Sharing the kinetic energy among the terms of the potential −4/r^(3/2) + 10√r + r² in four dimensions

In the continuum in four dimensions, H = −∇² + V(r) (ħ = 1, mass ½), with V(r) = −4/r^(3/2) + 10√r + r². Bound the lowest level E for ℓ = 0, ℓ = 2 and ℓ = 4 by splitting H into three one-term problems. Errors, in brackets, are relative to the kinetic energy.

Bounds are rounded outwards (lower ones down, upper ones up), and the scaled levels ε are rounded down. Errors come from the printed numbers.

Give each term a share x of T = −∇². The lowest level of a sum is at least the sum of the lowest levels, which by scaling are 256ε/x³ for −4/r^(3/2), 10^(4/5) x^(1/5) ε for 10√r and √x ε for r². Each ε is the level for coefficients of unit size. It depends on λ, where the centrifugal term is (λ² − ¼)/r². For r², ε = 2 + 2λ. Validated node counts bound ε from below in the other cases. The best shares make ⟨T⟩ equal in the pieces' own ground states. Next, λ²/r² can have its own shares y, so that a piece's kinetic part is proportional to x(−d²/dr² − 1/(4r²)) + yλ²/r², and its own λ is λ√(y/x). The best y make the pieces agree on ⟨1/r²⟩ too. Moments are uncertified, as is a piece's slack, which is its energy in the true state minus its lowest level. Errors are measured from the middle of the true level's interval.

For ℓ = 0, λ = 1, and the true level has 2.7575 < E < 2.7576, ⟨T⟩ ≈ 20.2 and ⟨1/r²⟩ ≈ 14.6. With ε = −0.0178006, 2.08626 and 4, equal shares give −123.0 + 10.6 + 2.3, or E ≥ −111 (563%), and ⟨T⟩ ≈ 1110, 6.34 and 3.46. Shares 0.9102, 0.0797 and 0.0101 give −6.043 + 7.937 + 0.402, or E ≥ 2.29 (2.3%), with ⟨T⟩ ≈ 19.9, 19.9 and 19.9, and ⟨1/r²⟩ ≈ 14.9, 11.0 and 9.95. With both kinds of share:
term | x | y | own λ | ε | level | ⟨1/r²⟩ | share of slack
−4/r^(3/2) | 0.777 | 0.95484 | 1.1085 | −0.0111473 | −6.083 | 14.6 | 27%
10√r | 0.19 | 0.0405 | 0.46169 | 1.81183 | 8.201 | 14.6 | 49%
r² | 0.033 | 0.00466 | 0.37578 | 2.75156 | 0.500 | 14.6 | 24%
This sums to E ≥ 2.61 (0.73%), so y removes 68% of the error. The radial function exp(−½r/b) has ⟨H⟩ ≈ 0.25/b² − 0.886227/b^(3/2) + 19.3862√b + 20b². At b = 0.115 that is 18.904 − 22.725 + 6.574 + 0.265, so E ≤ 3.02 (1.3%). The radial function exp(−½(r/b)^0.81) has ⟨H⟩ ≈ 0.0835546/b² − 0.396587/b^(3/2) + 26.1724√b + 71.4656b². At b = 0.0644 that is 20.1465 − 24.2666 + 6.6418 + 0.2964, so E ≤ 2.819 (0.30%).

For ℓ = 2, λ = 3, and the true level has 18.60889 < E < 18.60890, ⟨T⟩ ≈ 7.28 and ⟨1/r²⟩ ≈ 0.646. With ε = −0.0000746152, 2.81186 and 8, equal shares give −0.516 + 14.242 + 4.619, or E ≥ 18.34 (3.7%), and ⟨T⟩ ≈ 4.64, 8.55 and 6.93. Shares 0.297, 0.405 and 0.298 give −0.729 + 14.808 + 4.367, or E ≥ 18.44 (2.3%), with ⟨T⟩ ≈ 7.36, 7.31 and 7.33, and ⟨1/r²⟩ ≈ 0.734, 0.642 and 0.611. With both kinds of share:
term | x | y | own λ | ε | level | ⟨1/r²⟩
−4/r^(3/2) | 0.074 | 0.338 | 6.4116 | −0.00000110194 | −0.69615 | 0.651
10√r | 0.45 | 0.397 | 2.8178 | 2.75712 | 14.82853 | 0.647
r² | 0.476 | 0.265 | 2.2384 | 6.47683 | 4.46854 | 0.648
This sums to E ≥ 18.6009 (0.11%), so y removes 95% of the error. The radial function r² exp(−½(r/b)^1.5) has ⟨H⟩ ≈ 1.682077/b² − 0.923077/b^(3/2) + 17.10815√b + 9.69462b². At b = 0.481 that is 7.27036 − 2.76707 + 11.86521 + 2.24296, so E ≤ 18.6115 (0.036%).

For ℓ = 4, λ = 5, and the true level has 25.294957 < E < 25.294958, ⟨T⟩ ≈ 8.80 and ⟨1/r²⟩ ≈ 0.301. With ε = −0.00000449113, 3.33036 and 12, equal shares give −0.031 + 16.868 + 6.928, or E ≥ 23.76 (17%), and ⟨T⟩ ≈ 0.279, 10.1 and 10.4. Shares 0.141, 0.396 and 0.463 give −0.4101 + 17.4594 + 8.1653, or E ≥ 25.214 (0.92%), with ⟨T⟩ ≈ 8.73, 8.82 and 8.82, and ⟨1/r²⟩ ≈ 0.326, 0.304 and 0.294. With both kinds of share:
term | x | y | own λ | ε | level | ⟨1/r²⟩
−4/r^(3/2) | 0.027 | 0.154 | 11.941 | −0.0000000305499 | −0.39734 | 0.301
10√r | 0.36 | 0.404 | 5.2967 | 3.39755 | 17.47537 | 0.301
r² | 0.613 | 0.442 | 4.2457 | 10.4914 | 8.21417 | 0.301
This sums to E ≥ 25.2922 (0.031%), so y removes 97% of the error. The radial function r⁴ exp(−½(r/b)^1.7) has ⟨H⟩ ≈ 3.5759668/b² − 0.808948/b^(3/2) + 17.5058414√b + 10.108713b². At b = 0.638 that is 8.785209 − 1.587412 + 13.982774 + 4.114691, so E ≤ 25.29527 (0.0036%).